From DQ towards DQG, one inequality at a time: the heptatrienyl radical (C₇H₉), (7e, 7o)

The model geometry is planar C2v, with these bond lengths in Å: C1–C2, C6–C7 1.34; C2–C3, C5–C6 1.41; C3–C4, C4–C5 1.38; C1–H1, C7–H9 1.08; C1–H2, C7–H8 1.08; C2–H3, C6–H7 1.08; C3–H4, C5–H6 1.08; C4–H5 1.08. Angles: C5–C4–C3 124°, C2–C3–C4 124°, C1–C2–C3 124°, H4–C3–C4 119°, H3–C2–C3 117°, H1–C1–C2 121°, H2–C1–C2 122°. Dihedrals: C5–C4–C3–C2 180°, C1–C2–C3–C4 180°, H1–C1–C2–C3 0°. H is the Coulomb Hamiltonian of 7 electrons in the 7 natural orbitals of a ²A₂ CASSCF/6-31G solution, with 22 inner orbitals (12 a₁, 10 b₂) kept full. This finite model is defined by its integrals in double precision, and its lower bounds say nothing about the continuum.

Orbitals (C2v labels; main atomic weights):
1 (b₁): π(C–C); C3/C5 2p 38%, C2/C6 2p 27%, C4 2p 23%
2 (a₂): π(C–C); C2/C6 2p 49%, C1/C7 2p 34%
3 (b₁): π(C–C); C1/C7 2p 39%, C4 2p 28%, C2/C6 2p 22%
4 (a₂): nonbonding π; C3/C5 2p 66%, C1/C7 2p 33%
5 (b₁): π*(C–C); C1/C7 2p 38%, C4 2p 27%, C2/C6 2p 23%
6 (a₂): π*(C–C); C2/C6 2p 50%, C1/C7 2p 32%
7 (b₁): π*(C–C); C3/C5 2p 39%, C2/C6 2p 27%, C4 2p 23%

The determinant Φ with occupations |2221000⟩ and unpaired spins up lies at −270.1264 hartree. E is H's lowest doublet eigenvalue, in millihartree (mEh) from there, and −E will be called the correlation energy. Starting from the DQ lower bound, how much does each short violated inequality of type G buy?

Energy bounds are rounded outwards (lower ones down, upper ones up). The gaps and percentages that follow come from the printed numbers.

⟨H⟩ is linear in the one- and two-electron density matrices (the moments), so its minimum under conditions that every state obeys is a lower bound, here certified in interval arithmetic. The minimizing moments are called the optimum. With annihilators a, occupations n = a†a and their total N, ⟨B†B⟩ ≥ 0 for any linear combination B of monomials aa (D), a†a† (Q) or a†a (G). With S_z = S = 1/2, the sum rules are ⟨X(N↑ − 4)⟩ = ⟨X(N↓ − 3)⟩ = ⟨XS₊⟩ = 0 for X = 1 or a†a.

Full CI (392 ²A₂ functions) gives a state Ψ with the leading weights |2221000⟩ 0.804, |2211100⟩ 0.054, |2121010⟩ 0.018, |2201200⟩ 0.016, |2111110⟩ 0.016, |1221001⟩ 0.015 and occupations 1.936, 1.913, 1.844, 1.002, 0.159, 0.085, 0.061. Ψ proves E ≤ −107.70 and is numerically exact, so a lower bound's gap to that is its own slack. DQ gives E ≥ −637.1, a gap of 492% of the correlation energy, and DQG gives E ≥ −115.31 (7.1%, in 0.4 s). Each step below finds a few monomials that expose a violation in the last optimum, imposes the condition on all their combinations (a small block of its matrix), and minimizes again. Progress is given as a share of the way from DQ to DQG. Moments are uncertified, and those of the DQ optimum include the occupations 1.000, 1.000, 1.000, 1.000, 1.000, 1.000, 1.000.

Step 1. The optimum violates G on orbitals 3 [π(C–C)], 4 [nonbonding π] and 5, 6 [π*(C–C)]. Take B₁ = a†₄↑a₆↑ and B₂ = a†₃↓a₅↓.
rounded mean of | Ψ | DQ
B₁†B₁ = (1−n₄↑)n₆↑ = n₆↑ − n₄↑n₆↑ | 0.019 | 0.117
B₂†B₂ = (1−n₃↓)n₅↓ = n₅↓ − n₃↓n₅↓ | 0.039 | 0.074
B₁†B₂ = a†₆↑a₄↑a†₃↓a₅↓ = −a†₃↓a†₆↑a₅↓a₄↑ | 0.008 | −0.306
In the last column the cross term's size exceeds the Cauchy–Schwarz limit √(0.117×0.074) = 0.093. For B = B₁ + B₂, ⟨B†B⟩ = 0.117 + 0.074 − 2×0.306 = −0.421, against 0.074 in Ψ. Then E ≥ −637.1, with no visible gain.

Step 2. The optimum violates G on orbitals 3 [π(C–C)], 4 [nonbonding π] and 5 [π*(C–C)]. Take B₁ = a†₄↑a₄↓ and B₂ = a†₅↑a₃↓.
rounded mean of | Ψ | after step 1
B₁†B₁ = (1−n₄↑)n₄↓ = n₄↓ − n₄↑n₄↓ | 0.064 | 0.212
B₂†B₂ = n₃↓(1−n₅↑) = n₃↓ − n₃↓n₅↑ | 0.872 | −0.070
B₁†B₂ = a†₄↓a₄↑a†₅↑a₃↓ = −a†₄↓a†₅↑a₄↑a₃↓ | 0.179 | 0.312
The last column's −0.070 for B₂ is already impossible, and the cross term makes it worse. For B = B₁ − B₂, ⟨B†B⟩ = 0.212 − 0.070 − 2×0.312 = −0.482, against 0.578 in Ψ. Then E ≥ −637.1, with no visible gain.

Step 3. The optimum violates G on orbitals 1, 2 [π(C–C)] and 6, 7 [π*(C–C)]. Take B₁ = a†₆↑a₁↓ and B₂ = a†₇↑a₂↓.
rounded mean of | Ψ | after step 2
B₁†B₁ = n₁↓(1−n₆↑) = n₁↓ − n₁↓n₆↑ | 0.917 | −0.032
B₂†B₂ = n₂↓(1−n₇↑) = n₂↓ − n₂↓n₇↑ | 0.917 | −0.070
B₁†B₂ = a†₁↓a₆↑a†₇↑a₂↓ = −a†₁↓a†₇↑a₆↑a₂↓ | −0.007 | −0.222
The last column's −0.070 for B₂ is already impossible, and the cross term makes it worse. For B = B₁ + B₂, ⟨B†B⟩ = −0.032 − 0.070 − 2×0.222 = −0.546, against 1.820 in Ψ. Then E ≥ −637.1, with no visible gain.

Step 4. The optimum violates G on orbitals 1, 3 [π(C–C)] and 5, 7 [π*(C–C)]. Take B₁ = a†₇↑a₁↓ and B₂ = a†₅↑a₃↓.
rounded mean of | Ψ | after step 3
B₁†B₁ = n₁↓(1−n₇↑) = n₁↓ − n₁↓n₇↑ | 0.942 | 0.217
B₂†B₂ = n₃↓(1−n₅↑) = n₃↓ − n₃↓n₅↑ | 0.872 | 0.036
B₁†B₂ = a†₁↓a₇↑a†₅↑a₃↓ = −a†₁↓a†₅↑a₇↑a₃↓ | −0.034 | −0.442
In the last column the cross term's size exceeds the Cauchy–Schwarz limit √(0.217×0.036) = 0.088. For B = B₁ + B₂, ⟨B†B⟩ = 0.217 + 0.036 − 2×0.442 = −0.631, against 1.746 in Ψ. Then E ≥ −637.1, with no visible gain.

Step 5. The optimum violates G on orbitals 2 [π(C–C)] and 5, 7 [π*(C–C)]. Take B₁ = a†₇↑a₂↓ and B₂ = a†₅↑a₂↓.
rounded mean of | Ψ | after step 4
B₁†B₁ = n₂↓(1−n₇↑) = n₂↓ − n₂↓n₇↑ | 0.917 | 0.038
B₂†B₂ = n₂↓(1−n₅↑) = n₂↓ − n₂↓n₅↑ | 0.863 | −0.029
B₁†B₂ = −n₂↓a†₅↑a₇↑ | 0.010 | 0.325
The last column's −0.029 for B₂ is already impossible, and the cross term makes it worse. For B = B₁ − B₂, ⟨B†B⟩ = 0.038 − 0.029 − 2×0.325 = −0.641, against 1.760 in Ψ. Then E ≥ −637.1, with no visible gain.

Step 6. The optimum violates G on orbitals 3 [π(C–C)] and 5, 7 [π*(C–C)]. Take B₁ = a†₅↑a₇↓ and B₂ = a†₃↑a₅↓.
rounded mean of | Ψ | after step 5
B₁†B₁ = (1−n₅↑)n₇↓ = n₇↓ − n₅↑n₇↓ | 0.013 | 0.301
B₂†B₂ = (1−n₃↑)n₅↓ = n₅↓ − n₃↑n₅↓ | 0.030 | 0.004
B₁†B₂ = a†₇↓a₅↑a†₃↑a₅↓ = −a†₃↑a†₇↓a₅↓a₅↑ | 0.000 | 0.355
In the last column the cross term's size exceeds the Cauchy–Schwarz limit √(0.301×0.004) = 0.035. For B = B₁ − B₂, ⟨B†B⟩ = 0.301 + 0.004 − 2×0.355 = −0.405, against 0.043 in Ψ. Then E ≥ −637.1, with no visible gain.

Step 7. The optimum violates G on orbitals 1, 2 [π(C–C)] and 6, 7 [π*(C–C)]. Take B₁ = a†₆↑a₇↓ and B₂ = a†₂↑a₁↓.
rounded mean of | Ψ | after step 6
B₁†B₁ = (1−n₆↑)n₇↓ = n₇↓ − n₆↑n₇↓ | 0.017 | 0.213
B₂†B₂ = n₁↓(1−n₂↑) = n₁↓ − n₁↓n₂↑ | 0.027 | 0.078
B₁†B₂ = a†₇↓a₆↑a†₂↑a₁↓ = a†₂↑a†₇↓a₆↑a₁↓ | −0.005 | −0.349
In the last column the cross term's size exceeds the Cauchy–Schwarz limit √(0.213×0.078) = 0.129. For B = B₁ + B₂, ⟨B†B⟩ = 0.213 + 0.078 − 2×0.349 = −0.407, against 0.034 in Ψ. Then E ≥ −637.0, up by 0.1, and 0.02% of the way.

Step 8. The optimum violates G on orbitals 2 [π(C–C)] and 7 [π*(C–C)]. For B = a†₂↑a₇↓, B†B = (1−n₂↑)n₇↓ = n₇↓ − n₂↑n₇↓ has the mean 0.005 in Ψ, but −0.175 in that optimum. Then E ≥ −637.0, with no visible gain.

Step 9. The optimum violates G on orbitals 1, 2 [π(C–C)] and 6, 7 [π*(C–C)]. Take B₁ = a†₁↑a₆↓ and B₂ = a†₂↑a₇↓.
rounded mean of | Ψ | after step 8
B₁†B₁ = (1−n₁↑)n₆↓ = n₆↓ − n₁↑n₆↓ | 0.005 | 0.044
B₂†B₂ = (1−n₂↑)n₇↓ = n₇↓ − n₂↑n₇↓ | 0.005 | 0.000
B₁†B₂ = a†₆↓a₁↑a†₂↑a₇↓ = −a†₂↑a†₆↓a₇↓a₁↑ | −0.004 | −0.245
In the last column B₂ has a mean square of about zero, which by Cauchy–Schwarz leaves no room for such a cross term. For B = B₁ + B₂, ⟨B†B⟩ = 0.044 + 0.000 − 2×0.245 = −0.446, against 0.002 in Ψ. Then E ≥ −637.0, with no visible gain.

Step 10. The optimum violates G on orbitals 2 [π(C–C)], 4 [nonbonding π] and 5, 7 [π*(C–C)]. Take B₁ = a†₇↑a₂↓ and B₂ = a†₅↑a₄↓.
rounded mean of | Ψ | after step 9
B₁†B₁ = n₂↓(1−n₇↑) = n₂↓ − n₂↓n₇↑ | 0.917 | 0.120
B₂†B₂ = n₄↓(1−n₅↑) = n₄↓ − n₄↓n₅↑ | 0.032 | −0.018
B₁†B₂ = a†₂↓a₇↑a†₅↑a₄↓ = −a†₂↓a†₅↑a₇↑a₄↓ | 0.005 | 0.217
The last column's −0.018 for B₂ is already impossible, and the cross term makes it worse. For B = B₁ − B₂, ⟨B†B⟩ = 0.120 − 0.018 − 2×0.217 = −0.332, against 0.939 in Ψ. Then E ≥ −637.0, with no visible gain.

Some later steps, taken in the same way:
step | type | the block's lowest eigenvalue | E ≥ | of the way | gap over −E
15 | G | −0.24 | −636.9 | 0.04% | 491%
20 | G | −0.17 | −636.8 | 0.1% | 491%
30 | G | −0.19 | −634.1 | 0.6% | 489%
40 | G | −0.17 | −626.8 | 2.0% | 482%

At step 10, withdrawing the block of step 1, 2, 3, 4, 5, 6, 7, 8, 9 or 10 would cost under 0.1, under 0.1, under 0.1, 0.1, under 0.1, under 0.1, under 0.1, under 0.1, under 0.1 or under 0.1 mEh. After step 40, the whole matrix still has an eigenvalue of −1.8 in G.